Randomly cut springs in a harmonic striped square lattice: the zero-point energy

Atoms of mass 1 (A) and 2 (B) on the infinite striped square lattice (rows of A sites alternate with rows of B sites) have one displacement x each. An A site (1/2 of all) has 2 AA bonds and 2 AB bonds, and a B site has 2 AB bonds and 2 BB bonds. A bond costs ½K(x_i − x_j)², with K = 4 (AA), 4 (AB) and 1 (BB). Independently, with probability 1/2, each AB bond is removed.
Bound the quantum ground-state energy per atom, e, with ħ = 1.

Bounds and ranges, including those in percent, are rounded outwards (lower ends down, upper ends up). Gaps and other percentages come from the printed bounds.

Let ξ = 1 or 0 be the factor on an AB bond's stiffness, so that ξ_k = ⟨ξᵏ⟩ = 1/2 for every k ≥ 1. With D the force-constant matrix in mass-weighted coordinates, e = ½ tr √D per atom. This is 1.48904 to 1.48913 if every ξ = 1, and 0.86140 to 0.86213 if every ξ = 0. It is jointly concave in the ξ's and, as a trace norm, jointly convex in their square roots. By Jensen's inequality, the uniform crystal with ξ = 1/2 gives e ≤ 1.242, and that with ξ = 1/4 = ⟨√ξ⟩² gives e ≥ 1.085. Raising one ξ lowers D^(−1/2), and with it the slope of e in any other, so e is also concave in the probability. Two pure domains thus give e ≥ 1/2 × 1.48904 + 1/2 × 0.86140 ≥ 1.175.

At most μ₀ = 1 mode per atom can have ω > 0. The moments μ_k = tr Dᵏ per atom are sums over closed walks on the springs. Staying on one has the weight K(1/m_i + 1/m_j), and stepping to another at the same atom ±K/m. Using one AB bond j times brings a factor ξ_j:
μ₁ = 9/2 + 6ξ₁ = 15/2
μ₂ = 195/4 + 68ξ₁ + 36ξ₂ + 20ξ₁² = 423/4
μ₃ = 2565/4 + 1161ξ₁ + 612ξ₂ + 396ξ₁² + 216ξ₃ + 360ξ₁ξ₂ = 7299/4
μ₄ = 143395/16 + 20500ξ₁ + 11600ξ₂ + 10408ξ₁² + 4896ξ₃ + 9056ξ₁ξ₂ + 1296ξ₄ + 2880ξ₁ξ₃ + 1712ξ₂² + 256ξ₁²ξ₂ = 546467/16

Now 2e sums ω over the modes, and μ_k sums ω²ᵏ. By Hölder's inequality, e ≤ ½√(μ₀μ₁) ≤ 1.3694 and e ≥ ½√(μ₁³/μ₂) ≥ 0.9986. Polynomials that are nonnegative for ω ≥ 0 and have no odd power beyond ω, summed over the modes, do better:
(ω − 1.5)²(ω − 4.5)²(ω² + 12ω + 42.75) = ω⁶ − 51.75ω⁴ + 1189.6875ω² − 2916ω + 1947.796875 ≥ 0, so 5832e ≤ 1947.796875μ₀ + 1189.6875μ₁ − 51.75μ₂ + μ₃, or e ≤ 1.2385.
ω(ω − 3)²(ω − 4)²(61ω³ + 854ω² + 4309ω + 8232) = 61ω⁸ − 3194ω⁶ + 64621ω⁴ − 762480ω² + 1185408ω ≥ 0, so 2370816e ≥ 762480μ₁ − 64621μ₂ + 3194μ₃ − 61μ₄, or e ≥ 1.1092.

Such polynomials with n double roots need the moments up to μ_2n, and the best roots are Gauss nodes. The moments are exact, from an expansion in the fluctuations of ξ with the listed number of terms.
n | μ_2n/μ_(2n−1) | terms | e ≥ | e ≤ | gap/upper bound | seconds from n − 1 to n
2 | 18.7 | 96 | 1.127 | 1.234 | 8.7% | 0.002
3 | 20.1 | 428 | 1.168 | 1.215 | 3.9% | 0.003
4 | 20.8 | 1784 | 1.1832 | 1.2084 | 2.1% | 0.005
5 | 21.3 | 7144 | 1.1906 | 1.2056 | 1.2% | 0.02
6 | 21.6 | 27968 | 1.1949 | 1.2044 | 0.79% | 0.1
8 | 22.0 | 410978 | 1.1989 | 1.2033 | 0.37% | 2
9 | 22.2 | 1554342 | 1.1998 | 1.2030 | 0.27% | 7
In all, 1.1998 ≤ e ≤ 1.2030.

The random mixture lies 2.0% to 2.4% above two pure domains. At other probabilities, with n = 8:
probability | μ₁ | μ₂ | e ≥ | e ≤ | excess over domains
0.1 | 9.9 | 158.55 | 1.43332 | 1.43552 | 0.4% to 0.7%
0.25 | 9 | 138 | 1.34877 | 1.35155 | 1.2% to 1.5%
0.75 | 6 | 76 | 1.0356 | 1.0430 | 1.6% to 2.5%
0.9 | 5.1 | 59.35 | 0.9294 | 0.9394 | 0.4% to 1.7%